Casimir bounds for a Heisenberg magnet in a field on the infinite stack of kagome layers

Site i has spin sᵢ and spin vector Sᵢ (ħ = 1), for which its name also stands. Letters name the sites of a cell, subscripts give the cell's coordinates, and H is the sum of h over all translations. Enclose the ground-state energy per cell, e₀, for
  h = 3a₀₀₀·b₀₀₀ + 3a₀₀₀·c₀₀₀ + 3b₀₀₀·c₀₀₀ + 3a₁₀₀·b₀₀₀ + 3a₀₁₀·c₀₀₀ + 3b₀₁₀·c₁₀₀ + 2a₀₀₀·a₀₀₁ + 2b₀₀₀·b₀₀₁ + 2c₀₀₀·c₀₀₁ − 28(a₀₀₀ᶻ + b₀₀₀ᶻ + c₀₀₀ᶻ), with all spins 3/2

Bounds are rounded outwards (lower ones down, upper ones up). Percentages come from the rounded numbers as printed.

Giving each term its own lowest eigenvalue, e₀ ≥ −216. Larger blocks can do better, and the addition of angular momenta solves some of them. Translates of a term count as the same term.

Two groups of sites whose spins add up to p and q have, at total spin S, a scalar product of at least [S(S+1) − p(p+1) − q(q+1)]/2. When a block's field μ equals one of its allowed values of S, S(S+1)/2 − μS is least there. Allowing single bonds to take shares of the field, write h as the sum of the left sides in
  2[a₀₀₁·a₀₀₀ − (a₀₀₀ + a₀₀₁)ᶻ] ≥ 2[(2 − 2·(15/4))/2 − 1] = −15/2
  3[a₀₁₀·c₀₀₀ − 2(c₀₀₀ + a₀₁₀)ᶻ] ≥ 3[(6 − 2·(15/4))/2 − 4] = −57/4
  3[a₁₀₀·b₀₀₀ − 2(b₀₀₀ + a₁₀₀)ᶻ] ≥ −57/4
  3[a₀₀₀·b₀₀₀ − 2(a₀₀₀ + b₀₀₀)ᶻ] ≥ −57/4
  3[a₀₀₀·c₀₀₀ − 2(a₀₀₀ + c₀₀₀)ᶻ] ≥ −57/4
  2[b₀₀₁·b₀₀₀ − 2(b₀₀₀ + b₀₀₁)ᶻ] ≥ 2[(6 − 2·(15/4))/2 − 4] = −19/2
  b₀₁₀·c₁₀₀ − (c₁₀₀ + b₀₁₀)ᶻ ≥ (2 − 2·(15/4))/2 − 1 = −15/4
  2[b₀₁₀·c₁₀₀ − 2(c₁₀₀ + b₀₁₀)ᶻ] ≥ −19/2
  3[b₀₀₀·c₀₀₀ − (b₀₀₀ + c₀₀₀)ᶻ] ≥ 3[(2 − 2·(15/4))/2 − 1] = −45/4
  2[c₀₀₁·c₀₀₀ − 2(c₀₀₀ + c₀₀₁)ᶻ] ≥ −19/2
The shared terms add up: −2·2 − 3·2 − 3·2 − 3·2 − 3·2 = −28 for a₀₀₀ᶻ; −3·2 − 3·2 − 1 − 2·2 − 3 − 2·4 = −28 for c₀₀₀ᶻ; −3·2 − 3·2 − 2·4 − 1 − 2·2 − 3 = −28 for b₀₀₀ᶻ; 1 + 2 = 3 for b₀₁₀·c₁₀₀. So e₀ ≥ −108.

If the spins of two groups of sites add up to p ≥ q, the scalar product of their spin vectors is at least −q(p + 1). Allowing stars (a site with some of its neighbours), write h as the sum of the left sides in
  (5/3)[a₀₀₁·a₀₀₀ − 2(a₀₀₀ + a₀₀₁)ᶻ] ≥ (5/3)[(6 − 2·(15/4))/2 − 4] = −95/12
  (8/3)[a₀₁₀·c₀₀₀ − 2(c₀₀₀ + a₀₁₀)ᶻ] ≥ (8/3)[(6 − 2·(15/4))/2 − 4] = −38/3
  (8/3)[a₁₀₀·b₀₀₀ − 2(b₀₀₀ + a₁₀₀)ᶻ] ≥ −38/3
  (8/3)[a₀₀₀·b₀₀₀ − 2(a₀₀₀ + b₀₀₀)ᶻ] ≥ −38/3
  (8/3)[a₀₀₀·c₀₀₀ − 2(a₀₀₀ + c₀₀₀)ᶻ] ≥ −38/3
  (5/3)[b₀₀₁·b₀₀₀ − 2(b₀₀₀ + b₀₀₁)ᶻ] ≥ −95/12
  (8/3)[b₀₁₀·c₁₀₀ − 2(c₁₀₀ + b₀₁₀)ᶻ] ≥ −38/3
  (8/3)[b₀₀₀·c₀₀₀ − 2(b₀₀₀ + c₀₀₀)ᶻ] ≥ −38/3
  (5/3)[c₀₀₁·c₀₀₀ − 2(c₀₀₀ + c₀₀₁)ᶻ] ≥ −95/12
  (1/6)a₁₁₁·(a₁₁₀ + c₁₀₁ + b₀₁₁ + b₁₁₁ + c₁₁₁ + a₁₁₂) ≥ −(1/6)·(3/2)·10 = −5/2
  (1/6)b₀₁₁·(b₀₁₀ + c₁₀₁ + a₀₁₁ + c₀₁₁ + a₁₁₁ + b₀₁₂) ≥ −5/2
  (1/6)c₁₀₁·(c₁₀₀ + a₁₀₁ + b₁₀₁ + b₀₁₁ + a₁₁₁ + c₁₀₂) ≥ −5/2
Here 5/3 + (1/6)·2 = 2 for a₀₀₀·a₀₀₁, b₀₀₀·b₀₀₁, c₀₀₀·c₀₀₁; −(5/3)·4 − (8/3)·2 − (8/3)·2 − (8/3)·2 − (8/3)·2 = −28 for a₀₀₀ᶻ; 8/3 + 1/6 + 1/6 = 3 for a₀₁₀·c₀₀₀, a₁₀₀·b₀₀₀, a₀₀₀·b₀₀₀, a₀₀₀·c₀₀₀, b₀₁₀·c₁₀₀, b₀₀₀·c₀₀₀; −(8/3)·2 − (8/3)·2 − (8/3)·2 − (8/3)·2 − (5/3)·4 = −28 for c₀₀₀ᶻ; −(8/3)·2 − (8/3)·2 − (5/3)·4 − (8/3)·2 − (8/3)·2 = −28 for b₀₀₀ᶻ. So e₀ ≥ −429/4 = −107.25.

Over all pairs of a group with total spin S, Σ Sᵢ·Sⱼ = [S(S+1) − Σ sᵢ(sᵢ+1)]/2. Allowing fully connected groups, write h as the sum of the left sides in
  2[a₀₀₁·a₀₀₀ − 2(a₀₀₀ + a₀₀₁)ᶻ] ≥ −19/2
  2[b₀₀₁·b₀₀₀ − 2(b₀₀₀ + b₀₀₁)ᶻ] ≥ −19/2
  2[c₀₀₁·c₀₀₀ − 2(c₀₀₀ + c₀₀₁)ᶻ] ≥ −19/2
  3[a₀₀₀·b₀₀₀ + a₀₀₀·c₀₀₀ + b₀₀₀·c₀₀₀ − (7/2)(a₀₀₀ + b₀₀₀ + c₀₀₀)ᶻ] ≥ 3[(63/4 − 3·(15/4))/2 − 49/4] = −30
  c₁₀₀·b₀₁₀ + c₁₀₀·a₁₁₀ + b₀₁₀·a₁₁₀ − (5/2)(c₁₀₀ + b₀₁₀ + a₁₁₀)ᶻ ≥ (35/4 − 3·(15/4))/2 − 25/4 = −15/2
  2[c₁₀₀·b₀₁₀ + c₁₀₀·a₁₁₀ + b₀₁₀·a₁₁₀ − (7/2)(c₁₀₀ + b₀₁₀ + a₁₁₀)ᶻ] ≥ 2[(63/4 − 3·(15/4))/2 − 49/4] = −20
Here −2·4 − 3·(7/2) − 1·(5/2) − 2·(7/2) = −28 for a₀₀₀ᶻ, b₀₀₀ᶻ, c₀₀₀ᶻ; 1 + 2 = 3 for b₀₁₀·c₁₀₀, a₀₁₀·c₀₀₀, a₁₀₀·b₀₀₀. So e₀ ≥ −86. Allowing bipartite blocks (two groups with every bond between them) gains nothing.

For an upper bound, take the state, repeated under the translations (x, y, z) with y + z even, with
  a₀₁₀ and c₀₀₀ + c₀₁₀ (spin 3) coupled to spin 7/2 up, with scalar product 0 and ⟨c₀₀₀ᶻ⟩ = ⟨c₀₁₀ᶻ⟩ = 4/3, ⟨a₀₁₀ᶻ⟩ = 5/6
  a₁₀₀ᶻ = b₀₀₀ᶻ = b₀₁₀ᶻ = 3/2
In a group of sites at its largest spin p, Sᵢ acts as sᵢ/p times the group's spin, and an inner bond gives sᵢsⱼ. The moments follow from a rule: if spins p and q are coupled to total spin S with Sᶻ = S, the first has the mean z component [S(S+1) + p(p+1) − q(q+1)]/(2S + 2). A bond between separate factors of the state gives ⟨Sᵢᶻ⟩⟨Sⱼᶻ⟩. Two cells give e₀ ≤ [3·(3/2)·(3/2) + 3·(3/2)·(4/3) + 3·(3/2)·(4/3) + 3·(9/4) + 3·(4/3)·(3/2) + 2·(3/2)·(5/6) + 2·(3/2)·(3/2) + 2·(4/3)·(4/3) + 3·(5/6)·(3/2) + 3·(3/2)·(4/3) + 3·(3/2)·(5/6) + 3·(4/3)·(3/2) + 3·(4/3)·(3/2) + 2·(5/6)·(3/2) + 2·(3/2)·(3/2) + 2·(4/3)·(4/3) − 28·8]/2 = −1313/18 ≤ −72.9444.

Hence −86 ≤ e₀ ≤ −72.9444, a gap of 18% of the trial energy's depth below the spectrum's mean (at 0).